Second-order bounds on the quadrupole moment Θ_xx of triplet HNS

HNS lies in the yz plane, with z pointing from N to S and H on the +y side. It has N–H = 1.02 Å, N–S = 1.57 Å and ∠HNS = 127°. Ĥ is the Coulomb Hamiltonian of 12 electrons (12 more are frozen) in 9 orbitals: 6a′² 7a′² 8a′² 9a′² 2a″² 10a′¹ 3a″¹ of Hartree–Fock (ROHF) in cc-pVDZ, and the 2 virtual combinations closest to the STO-3G space. Its rounded integrals define a finite-basis problem, not the continuum one. Energies are in Eh, with totals counted from E(ROHF) = −452.490 Eh. The spin-averaged Fock levels are 6a′ −1.201 (59% on N), 7a′ −0.864 (48% on S), 8a′ −0.619 (49% on S), 9a′ −0.501 (67% on N), 2a″ −0.468 (75% on S), 10a′ −0.172 (78% on S), 3a″ −0.136 (75% on N), 11a′ 0.434 (47% on S) and 12a′ 0.618. Percentages are uncertified weights of orbitals on atoms and, below, of vectors in excitations i → a of the ROHF determinant (only the largest are listed).

ψ is the lowest of 1722 ³A″ states (in Cs), and A is the quadrupole moment Θ_xx, ½Σq(3x² − r²) over all charges q, about the centre of nuclear charge (in ea₀²). Operators are projected on these states. Enclose ⟨A⟩ in ψ with a width quadratic in the error of the trial states φ: configuration interaction truncated by excitation rank. A sharp floor under the second level may be used. Bounds are rounded outwards. Widths are taken from the printed bounds; other table entries, intermediate steps and diagnostics use unrounded values.

As exceptions, shares of the width and ratios quoted in the text come from the printed numbers. The bound s on the sine of φ's angle to ψ is rounded up.

The one-electron matrix of A has the rounded eigenvalues −1.49, −0.24, 0.79, 0.91, 1.5, 2.11, 2.27, 3.49, 6.71, and the nuclei and frozen electrons add −18.42. Filling the unrounded ones from either end with 7 up spins and 5 down spins gives A₋ = −11.1 ≤ A ≤ A₊ = 15.5. The second ³A″ level (57% 9a′ → 10a′), rounded down, is β = 0.064. A verified Cholesky factorization of Ĥ − β plus a rank-one term proves that only ψ lies below it (this step needs the whole matrix, and is not timed below). Let E and a be the means in φ, r = (Ĥ − E)φ, σ = ‖r‖ and f = (A − a)φ. By Temple and Eckart, the sine of φ's angle to ψ is at most s = σ/√(σ² + (β − E)²).

For x ⊥ φ, subtracting [Ĥ, |x⟩⟨φ| − |φ⟩⟨x|] from A leaves ⟨A⟩ unchanged since ψ is an eigenstate (the hypervirial theorem). In φ, the mean becomes a′ = a − 2⟨r, x⟩ and the spread ρ = ‖f − Kx‖, where K is Ĥ − E projected off φ. Splitting ψ along and across φ then puts ⟨A⟩ between a′ ∓ 2sρ + s²(A∓ − a′ ∓ 2σ‖x‖), and solving Kx ≈ f removes the term linear in s.

CISDTQ has E = −0.0754 and σ = 0.01260, so s = 0.01260/√(0.01260² + 0.1394²) ≈ 0.0901. It has a = −1.804, ‖f‖ = 3.224 and ⟨r, f⟩ = −1.47×10⁻⁵. On f, K has mean 0.85565 and root mean square 0.90696, so the best multiple is x = (0.85565/0.90696²) f = 1.04 f, with ρ = 3.224×√(1 − (0.85565/0.90696)²) ≈ 1.07. With x minimizing ρ among m vectors f, Kf, …:
m | ms | ρ | ‖x‖ | a′ | 2sρ | lower | upper
0 | – | 3.22 | 0 | −1.804 | 0.581 | −2.5 | −1.0
1 | 6 | 1.07 | 3.35 | −1.804 | 0.193 | −2.08 | −1.47
2 | 11 | 0.726 | 3.99 | −1.803 | 0.131 | −2.01 | −1.53
4 | 17 | 0.387 | 4.96 | −1.803 | 0.0696 | −1.95 | −1.59
8 | 26 | 0.0848 | 5.70 | −1.803 | 0.0153 | −1.90 | −1.64
16 | 39 | 0.0100 | 5.79 | −1.803 | 0.00180 | −1.89 | −1.65
32 | 64 | 7.12×10⁻⁶ | 5.80 | −1.803 | 1.28×10⁻⁶ | −1.88 | −1.66

At m = 8 the bounds are −1.803 − 0.0153 − 0.00811×(9.30 + 0.14) and −1.803 + 0.0153 + 0.00811×(17.30 + 0.14). The two terms in ρ are then 12% of the width, against 77% at m = 0. The last x is 50% 2a″ → 3a″, 13% 7a′ → 11a′ and 11% 8a′ → 12a′, and its largest contributions to a′ − a are 3.5×10⁻⁵ (8a′² 9a′² 2a″ → 10a′ 3a″ 11a′² 12a′), 3.3×10⁻⁵ (6a′ 7a′ 9a′² 2a″ → 10a′ 3a″ 11a′² 12a′) and 3.0×10⁻⁵ (7a′ 8a′² 9a′ 2a″ → 10a′ 3a″ 11a′² 12a′).

Diagonalization gives −1.80, from which these errors are counted. Each row uses the first m within 15% of its best width, and the last column divides its width by 0.182, the distance from ROHF's −1.985 to the uncertified true −1.803 (A₋ or A₊ marks a bound no better than that):
φ | dimension | σ | s | error of a | of the last a′ | width at m = 0 | m used | lower | upper | relative width
ROHF | 1 | 0.336 | 0.983 | −0.18 | −0.12 | 27 | 0 | A₋ | A₊ | 150
CIS | 32 | 0.330 | 0.980 | −0.18 | −0.11 | 27 | 0 | A₋ | A₊ | 150
CISD | 250 | 0.0980 | 0.587 | −0.048 | −0.0061 | 17 | 4 | −6 | 5 | 60
CISDT | 824 | 0.0870 | 0.538 | −0.018 | −0.0033 | 15 | 4 | −5.3 | 4.0 | 51
CISDTQ | 1449 | 0.0126 | 0.0901 | −0.00060 | −4.5×10⁻⁵ | 1.5 | 8 | −1.90 | −1.64 | 1.4
CISDTQ5 | 1698 | 0.00894 | 0.0640 | −0.00015 | −2.2×10⁻⁵ | 0.95 | 16 | −1.85 | −1.73 | 0.66

For ROHF and CIS the commutator gains less than 15%. From CIS to CISDTQ5, s falls 15-fold, the plain width 28-fold and the corrected one 220-fold. The ROHF value, −1.985, is first excluded by CISDTQ, and CISDTQ5 proves that correlation in this space raises ⟨A⟩ by 0.13 to 0.26 ea₀². ⟨A⟩ is negative, as CISDTQ is the first to prove. Of the uncertified shift, 0.182, changes of occupation (chiefly 9a′ −0.064, 2a″ −0.057, 10a′ +0.058, 3a″ +0.056 and 11a′ +0.033) supply 0.147. The other 0.035 is off-diagonal, A_pq times the density matrix, with its largest terms from 2a″–3a″ (2×0.843×0.146 ≈ 0.25), 9a′–10a′ (2×0.558×(−0.153) ≈ −0.17) and 8a′–10a′ (2×0.412×(−0.0475) ≈ −0.039).

Changing N–S from 1.57 Å, with new orbitals, CISDTQ5 gives:
N–S | ROHF | range | s | m | ρ | a′ | lower | upper
1.40 Å | −1.43 | [−10.1, 14.4] | 0.031 | 16 | 0.0041 | −1.392 | −1.401 | −1.377
1.80 Å | −2.37 | [−12.6, 17.1] | 0.12 | 8 | 0.12 | −2.27 | −2.45 | −1.97
2.10 Å | −2.76 | [−14.6, 19.8] | 0.13 | 16 | 0.042 | −2.81 | −3.02 | −2.43
2.50 Å | −3.48 | [−17.9, 24.4] | 0.049 | 16 | 0.048 | −3.49 | −3.53 | −3.42

So ⟨A⟩ falls at each step up to 1.80 Å.